Umbrella motion of the dibromomethyl radical

Let x measure the pyramidal distortion at C in the dibromomethyl radical (SMILES Br[CH]Br), as mass-weighted distance from planarity along a relaxed path, in units of 1 √u Å. In cm⁻¹, on the whole line,

H = −16.9 d²/dx² + V, V = −1061.8x² + 2721.3x⁴.

V was fitted to B3LYP/def2-TZVPP energies for |x| ≤ 0.7 (rms error 4 cm⁻¹); the rounded numbers define H. Bound the lowest even and odd levels, E₀ and E₁, and their difference δ. All claims are about this model, not about experiment.

Bounds, including derived ones and any figure marked "at most", are rounded outwards (lower ones down, upper ones up). Widths, ratios and the percentage come from the printed numbers.

V has minima of −103.6 at x = ±0.442, with harmonic quantum 378.9. A tangent to V as a function of x² is an oscillator that lies under it:

V ≈ −122.31 + 92.0312x² + 2721.3(x² − 0.212)².

Dropping the last term gives E₀ ≥ −82.9, from −122.31 + √(16.9·92.0312). That falls short of the best upper bound below by 81% of the zero-point energy, 109.3. The tangent at x² = 0.28 gives E₁ ≥ 51.7, from −213.35 + 3√(16.9·462.128).

Bazley and Fox keep part of what was dropped: R² ≥ RPR for any projector P. For that take

V = −2721.3 + 4380.8x² + 2721.3(x² − 1)².

Its oscillator has states |n⟩ at −2721.3 + 272.095(2n + 1), and R = x² − 1 has ⟨n|R|n⟩ = 0.03106(2n + 1) − 1 and ⟨n + 2|R|n⟩ = 0.03106√((n + 1)(n + 2)). The rest of V is 2721.3R². With P on the first N states of a given parity, only finitely many levels move. For N = 1, R|0⟩ = −0.9689|0⟩ + 0.04392|2⟩, so the even block is

[105.7, −115.8; −115.8, −1355.6],

with lowest eigenvalue at least −1365; the first unmoved even level is −272.4. The smaller of the two bounds E₀, and is still below the tangent bound. Upper ends in the table are Ritz values in the same N + 1 states.

N | E₀ | E₁ | δ | width/final δ | time
1 | [−1365, 31] | [−832, 183] | [−863, 1548] | 17 | 7 ms
2 | [−315, 9] | [94, 147] | [85, 462] | 2.7 | 7 ms
3 | [5.43, 5.76] | [142.1, 143.7] | [136.3, 138.3] | 0.015 | 9 ms
4 | [5.47, 5.72] | [143.29, 143.64] | [137.57, 138.17] | 0.0044 | 8 ms
5 | [5.6999, 5.7083] | [143.6129, 143.6154] | [137.904, 137.916] | 8.7×10⁻⁵ | 10 ms
6 | [5.70692, 5.70766] | [143.6132, 143.6153] | [137.9055, 137.9084] | 2.1×10⁻⁵ | 9 ms
7 | [5.707534, 5.707614] | [143.615080, 143.615108] | [137.90746, 137.90758] | 8.7×10⁻⁷ | 10 ms
8 | [5.7076024, 5.7076078] | [143.615089, 143.615107] | [137.90748, 137.90751] | 2.2×10⁻⁷ | 10 ms

The two brackets separate at N = 2. At N = 4 the lower bound on E₀ is off by at most 0.24 and the upper one by at most 0.013. The last row also gives E₂ in [423.65373, 423.65381] and E₃ in [746.25038, 746.25080]. Since E₀ > V(0) = 0, proved from N = 3 on, the ground state of the dibromomethyl radical has its density's maximum at planarity, despite the barrier of 103.6 cm⁻¹.

With the same V and other masses, and R chosen afresh for each:

change | kinetic coefficient | N | E₀ | δ | lower end/137.90748
D for H throughout | 12.2 | 8 | [−7.27026, −7.27024] | [99.929, 99.930] | 0.725
T for H throughout | 10.4 | 8 | [−12.6021, −12.6020] | [84.592, 84.593] | 0.613

Gaps and ratios use the printed bounds unless stated. Intermediate decimals and uncertified values are each rounded from full precision. The final bounds are the row N = 8, and the worked block is the row N = 1.